Quantum bond vibrations in a C₁₉H₁₃ skeleton with two six-membered rings and two seven-membered rings

In a Su–Schrieffer–Heeger model without Coulomb terms, 19 π electrons in all, each of spin ½, move on 19 carbon atoms, bonded along 1–2–3–4–5–6–7–8–9–10–11–1, 4–9, 5–19–18–17–16–6, 8–15–14–13–12–10. The one-electron matrix h has −t on each of the 22 bonds, and each t is the coordinate of its own untruncated oscillator, with the potential (t − 1)²/κ and the quantum ω. In units of an unstrained bond's hopping, κ = 0.4 and ω = 0.2. Enclose the ground energy E, counted from the free oscillators' zero-point energy.

Bounds are rounded outwards (lower ones down, upper ones up), and both terms of a bond's energy are rounded so as to lower it. The tables' gaps come from the printed numbers.

At t = 1, det(x + h) = x¹⁹ − 22x¹⁷ + 200x¹⁵ − 981x¹³ − 4x¹² + 2839x¹¹ + 48x¹⁰ − 4972x⁹ − 214x⁸ + 5185x⁷ + 444x⁶ − 3021x⁵ − 438x⁴ + 843x³ + 180x² − 72x − 18. The occupied Hückel levels are −2.505, −2.078, −1.816, −1.592, −1.351, −1.320, −1.107, −0.864, −0.378, 0.291, the last singly, which before rounding give −25.733. A Lewis structure that doubles 1–11, 3–4, 5–19, 6–16, 7–8, 9–10, 12–13, 14–15, 17–18, at t = 1.4, gives E ≤ −9·2.4 = −21.6.

At any geometry the electrons' energy is at least −tr|X|, with X = h − μ, and tr|X| ≤ tr(A + XA⁻¹X)/2 for every matrix A > 0. That is quadratic in the t's, so H lies above a set of softened harmonic oscillators. For μ = 0 and a diagonal A, each atom adds −A/2. A bond gains −ct², with c the mean of 1/A on its two atoms, and its ground energy is −c/(1 − κc) + (ω/2)(√(1 − κc) − 1).
A = 1.9, as in McClelland's bound, gives E ≥ −19·0.95 − 22(0.6667 + 0.0112) = −32.9638. Better, take A = 1.8 on the 13 atoms with two bonds and 2.2 on the six atoms with three bonds:
nine bonds of type 2–2: c = 5/9, 1 − κc = 7/9, energy −0.7143 − 0.0119
eight bonds of type 2–3: c = 50/99, 1 − κc = 79/99, energy −0.633 − 0.0107
five bonds of type 3–3: c = 5/11, 1 − κc = 9/11, energy −0.5556 − 0.0096
So E ≥ −(13·1.8 + 6·2.2)/2 − 9·0.7262 − 8·0.6437 − 5·0.5652 = −32.8114.

From above, relaxing the bonds to t = 1 + κp, with p the bond order, moves the levels to −3.05, −2.56, −2.25, −1.99, −1.67, −1.64, −1.35, −1.10, −0.52, 0.33, at an elastic cost of 3.108. From the unrounded levels, that determinant gives E ≤ −28.827, and mixing in states with one phonon and one electron–hole pair gives E ≤ −28.926 (30 ms). The tables give upper minus lower bound relative to the upper bound's gain over Hückel, here 3.193. The choice A = |X|, with μ at the Fermi level, makes the inequality exact at one geometry, but here μ lies on the half-filled level, so |X| is singular. The first two rows are worked above, and the last bound is a separate certificate with a full matrix A.
A | E ≥ | gap
a number | −32.9638 | 126%
by number of bonds | −32.8114 | 122%
optimized (20 ms) | −29.450 | 16%

The optimized A leaves frequencies of 0.62 to 0.90 times ω. Against the determinant it loses 0.623, 27% of that in the potential's minimum and 73% in zero-point energy, while the phonon admixture gains 0.099. Uncertified:
bonds | relaxed t | mean t in the lower bound
1–2 | 1.20 | 1.22
1–11 | 1.30 | 1.28
2–3 | 1.31 | 1.28
3–4 | 1.17 | 1.20
4–5, 8–9 | 1.19 | 1.19
4–9 | 1.25 | 1.22
5–6 | 1.21 | 1.21
5–19 | 1.23 | 1.23
6–7 | 1.21 | 1.22
6–16 | 1.22 | 1.22
7–8 | 1.27 | 1.26
8–15 | 1.18 | 1.18
9–10 | 1.17 | 1.18
10–11 | 1.20 | 1.21
10–12 | 1.24 | 1.22
12–13 | 1.26 | 1.28
13–14 | 1.23 | 1.22
14–15 | 1.29 | 1.29
16–17, 18–19 | 1.29 | 1.28
17–18 | 1.24 | 1.24

one change | range of relaxed t | E ≥, optimized A | E ≤ | gap
ω = 0.03 | as above | −28.999 | −28.844 | 5.0%
ω = 0.3 | as above | −29.668 | −28.966 | 22%
ω = 0.5 | as above | −30.066 | −29.037 | 31%
ω = 1 | as above | −30.956 | −29.173 | 52%
κ = 0.1 | 1.04 to 1.08 | −26.737 | −26.533 | 26%
κ = 0.2 | 1.08 to 1.15 | −27.658 | −27.332 | 20%
κ = 0.3 | 1.13 to 1.23 | −28.559 | −28.129 | 18%
κ = 1.2 | 1.44 to 2.02 | −36.430 | −35.311 | 12%
κ = 1.5 | 1.50 to 2.30 | −39.035 | −37.724 | 11%